Classical Heisenberg spins on the lattice of coupled ladders, with J₁, J₁′, J₂ and J₄

The infinite lattice of coupled ladders has sites (0,0), (3,0), repeated with periods (0,3) and (7,0), with metric R² = x² + y². Each site has a classical unit vector S in three dimensions, and H = Σ J Sᵢ·Sⱼ, counting each pair once, with couplings labelled by symmetry class.

class | R² | example | pairs per site
1 | 9 | (0,0) to (0,3) | 1
1′ | 9 | (0,0) to (3,0) | 1/2
2 | 16 | (−4,0) to (0,0) | 1/2
4 | 25 | (−4,0) to (0,3) | 1

Bound the ground-state energy per site, E₀, for (J₁, J₁′, J₂, J₄) = (4, 3, 1, 1), (5, 2, 3, 1), (−12, 3, −8, 5) and (−20, 18, 3, −12).

Upper bounds given as decimals are rounded up. Gaps come from the printed bounds.

The Luttinger–Tisza method relaxes |S| = 1 on every site to ⟨|S|²⟩ = 1 on average. The energy is then a quadratic form in Fourier modes, so E₀ ≥ min λ(k), where λ is the lowest eigenvalue of Λ = ½ Σ J e^(ik·r), summed over the separations r from one sublattice to another. Here k·r = ux + vy, and the sublattices are those of (0,0) and (3,0). The nonzero upper entries are
Λ₁₁ = Λ₂₂ = J₁ cos 3v
Λ₁₂ = (1/2)J₁′ e^(3iu) + (1/2)J₂ e^(−4iu) + (1/2)J₄(e^(i(−4u+3v)) + e^(i(−4u−3v)))

Symmetric points of the zone, with some exact eigenvalues, are:
k₁ = (0°, 0°): (2J₁ − J₁′ − J₂ − 2J₄)/2, (2J₁ + J₁′ + J₂ + 2J₄)/2
k₂ = (25.7°, 0°): (2J₁ + J₁′ − J₂ − 2J₄)/2, (2J₁ − J₁′ + J₂ + 2J₄)/2
k₃ = (0°, 60°): (J₁′ + J₂ − 2J₁ − 2J₄)/2, (2J₄ − 2J₁ − J₁′ − J₂)/2
k₄ = (25.7°, 60°): (J₂ − 2J₁ − J₁′ − 2J₄)/2, (J₁′ + 2J₄ − 2J₁ − J₂)/2

For (4, 3, 1, 1), in terms of each class's mean C = ⟨Sᵢ·Sⱼ⟩, the energy per site is E = 4C₁ + (3/2)C₁′ + (1/2)C₂ + C₄ ≥ −7. A squared sum of the spins a, b, c, … of a cluster is never negative, and averaging it over the cluster's symmetry images constrains these means. Brackets give the classes of its pairs.
On the right triangle a (−4,0), b (0,0), c (0,3) [bc in class 1; ab in 2; ac in 4], ⟨|a + b + 2c|²⟩ = 6 + 4C₁ + 2C₂ + 4C₄, so L₁ = 3 + 2C₁ + C₂ + 2C₄ ≥ 0. So E + 6 = (1/2)L₁ + 3(1 + C₁) + (3/2)(1 + C₁′) ≥ 0.
In floating point, λ = 1, 4, −5, −6 at the symmetric points. The least found is −6, at k₄.
Nearly collinear spins at azimuth k·r + φ on the site at r (one φ for each sublattice), with k = (25.7°, 60°), φ = (0°, 102.9°), all at polar angle 90° (as whenever none is given), have C = (−1, −1, 0.999998, −0.999998) and E ≤ −5.9999. So −6 ≤ E₀ ≤ −5.9999. Relative to the size of the upper bound, the gaps were 17% (bonds) and 0.0017% (squares, at the level of rounding). The lower bound used only ⟨|S|²⟩ = 1, so it holds for every mode. The uniform mode has eigenvalue 7, so at magnetization M, E ≥ −6 + 13M², and a field h ≥ 26, which adds −hM, saturates the spins.

For (5, 2, 3, 1), E = 5C₁ + C₁′ + (3/2)C₂ + C₄ ≥ −17/2.
On the sites of L₁, ⟨|a + 3b + 2c|²⟩ = 14 + 12C₁ + 6C₂ + 4C₄, so L₂ = 7 + 6C₁ + 3C₂ + 2C₄ ≥ 0. So E + 13/2 = (1/2)L₂ + 2(1 + C₁) + (1 + C₁′) ≥ 0.
Here λ = 3/2, 7/2, −13/2, −11/2 at the symmetric points. The least found is −13/2, at k₃.
Collinear spins with k = (0°, 60°), φ = (0°, 180°) have C = (−1, −1, −1, 1) and E = −13/2. So E₀ = −13/2. The gaps were 31% (bonds) and 0 (squares).

For (−12, 3, −8, 5), E = −12C₁ + (3/2)C₁′ − 4C₂ + 5C₄ ≥ −45/2.
On the rectangle a (−4,0), b (0,0), c (−4,3), d (0,3) [ac, bd in 1; ab, cd in 2; ad, bc in 4], ⟨|b + c − a − d|²⟩ = 4 − 4C₁ − 4C₂ + 4C₄, so L₃ = 1 − C₁ − C₂ + C₄ ≥ 0. So E + 29/2 = 4L₃ + 8(1 − C₁) + (3/2)(1 + C₁′) + (1 + C₄) ≥ 0.
Here λ = −29/2, −25/2, 9/2, 3/2 at the symmetric points. The least found is −29/2, at k₁.
Collinear spins with k = (0°, 0°), φ = (0°, 180°) have C = (1, −1, −1, −1) and E = −29/2. So E₀ = −29/2. The gaps were 55% (bonds) and 0 (squares).

For (−20, 18, 3, −12), E = −20C₁ + 9C₁′ + (3/2)C₂ − 12C₄ ≥ −85/2.
On the sites of L₁, ⟨|2c − a − b|²⟩ = 6 − 4C₁ + 2C₂ − 4C₄, so L₄ = 3 − 2C₁ + C₂ − 2C₄ ≥ 0. So E + 79/2 = (3/2)L₄ + 17(1 − C₁) + 9(1 + C₁′) + 9(1 − C₄) ≥ 0.
Here λ = −43/2, −79/2, −5/2, 31/2 at the symmetric points. The least found is −79/2, at k₂.
Nearly collinear spins with k = (25.7°, 0°), φ = (0°, 102.9°) have C = (1, −1, 0.999998, 0.999998) and E ≤ −39.4999. So −79/2 ≤ E₀ ≤ −39.4999. The gaps were 7.6% (bonds) and 0.00025% (squares, at the level of rounding).